Ground state of a quantum graph with one independent loop and six Dirichlet ends

The wires are AB, AC, CD, CF, DE, DG, GH, GI, GJ, HK, JK, AO, FO, FO, HO, JO, KO of length 1. On each, the Hamiltonian is −d²/dx². At an end marked O, ψ = 0. At the vertices A to K, ψ is continuous and its outgoing slopes add up to zero. Bound the lowest level λ₁.

Bounds are rounded outwards (lower ones down, upper ones up), and the tabulated energies are rounded up. Gaps come from the printed bounds.

The total length is 17, and cutting AB, DE or GI would isolate a part from O, so rearrangement onto an interval with one free end gives λ₁ ≥ π²/1156 ≥ 0.00853.

The torsion function w solves −w″ = 1. Its vertex values, named after the vertices, obey Σ(own − neighbour's)/ℓ = Σℓ/2, summed over a vertex's wires, of lengths ℓ:

6A − 2B − 2C = 3
−2A + 2B = 1
−2A + 6C − 2D − 2F = 3
−2C + 6D − 2E − 2G = 3
−2D + 2E = 1
−2C + 6F = 3
−D + 4G − H − I − J = 2
−2G + 6H − 2K = 3
−2G + 2I = 1
−2G + 6J − 2K = 3
−2H − 2J + 6K = 3

So (A, B, C, D, E, F, G, H, I, J, K) = (1189, 1398, 1542, 2087, 2296, 723, 1796, 1128, 2005, 1128, 961)/418.

wire | ℓ | w, with x from the first end | maximum | ∫w | ∫w²
AB | 1 | 1189/418 + x − x²/2 | 3.344 at B | 3.1778 | 10.12
AC | 1 | 1189/418 + 281x/209 − x²/2 | 3.689 at C | 3.3501 | 11.28
CD | 1 | 771/209 + 377x/209 − x²/2 | 4.993 at D | 146/33 | 19.72
CF | 1 | 771/209 − 305x/209 − x²/2 | 3.689 at C | 2.7927 | 8.12
DE | 1 | 2087/418 + x − x²/2 | 5.493 at E | 5.3262 | 28.39
DG | 1 | 2087/418 − 41x/209 − x²/2 | 4.993 at D | 4.7281 | 22.40
GH | 1 | 898/209 − 459x/418 − x²/2 | 4.297 at G | 3.5809 | 13.04
GI | 1 | 898/209 + x − x²/2 | 4.797 at I | 4.6300 | 21.46
GJ | 1 | 898/209 − 459x/418 − x²/2 | 4.297 at G | 3.5809 | 13.04
HK | 1 | 564/209 + 21x/209 − x²/2 | 2.704 at x = 21/209 | 2.5821 | 6.68
JK | 1 | 564/209 + 21x/209 − x²/2 | 2.704 at x = 21/209 | 2.5821 | 6.68
AO | 1 | 1189/418 − 490x/209 − x²/2 | 2.844 at A | 1.5056 | 2.94
FO | 1 | 723/418 − 257x/209 − x²/2 | 1.730 at F | 0.9482 | 1.15
FO | 1 | 723/418 − 257x/209 − x²/2 | 1.730 at F | 0.9482 | 1.15
HO | 1 | 564/209 − 919x/418 − x²/2 | 2.699 at H | 1.4326 | 2.66
JO | 1 | 564/209 − 919x/418 − x²/2 | 2.699 at J | 1.4326 | 2.66
KO | 1 | 961/418 − 376x/209 − x²/2 | 2.299 at K | 1.2329 | 1.96

For a positive function, the least value of −w″/w is a lower bound (Barta), so λ₁ ≥ 1/max w ≥ 0.1820. As a trial state, w gives λ₁ ≤ ∫w/∫w² ≈ 48.255/173.45, at most 0.2783.

Grounding one more vertex (ψ = 0 there) gives a lowest level of at most λ₂. The new torsion function peaks at 4.572 for A, 5.060 for B, 169/46 for C, 37/15 for D, 3.559 for E, 83/17 for F, 27/10 for G, 4.494 for H, 4.242 for I, 4.494 for J and 4.901 for K. With D grounded it has A = 22/13, B = 57/26, C = 18/13, E = 1/2, F = 25/26, G = 59/30, H = 17/10, I = 37/15, J = 17/10, K = 49/30 and peaks at I, so Barta gives λ₂ ≥ 0.405.

The energy of w is 48.255/173.45 ≈ 0.27821, and its variance is 17/173.45 − 0.27821² ≈ 0.02061. Temple's bound is 0.27821 − 0.02061/(0.405 − 0.27821), so λ₁ ≥ 0.1156, no better than Barta's 0.1820. Each further step solves −v″ = w and replaces w by v. The table gives its energy and variance, and Temple's bound both with λ₂ ≥ 0.405 and with λ₂ ≥ 0.616, which an exact count of levels proves.

step | upper | variance | lower, with 0.405 | with 0.616 | smaller gap/upper | time so far
1 | 0.27821 | 0.02061 | 0.1156 | 0.2171 | 22% | <1 ms
2 | 0.26811 | 0.00046 | 0.2647 | 0.2667 | 0.53% | 2 ms
3 | 0.267589 | 2.84×10⁻⁵ | 0.267382 | 0.267507 | 0.031% | 5 ms
4 | 0.26755224 | 2.145×10⁻⁶ | 0.2675366 | 0.2675460 | 0.0023% | 8 ms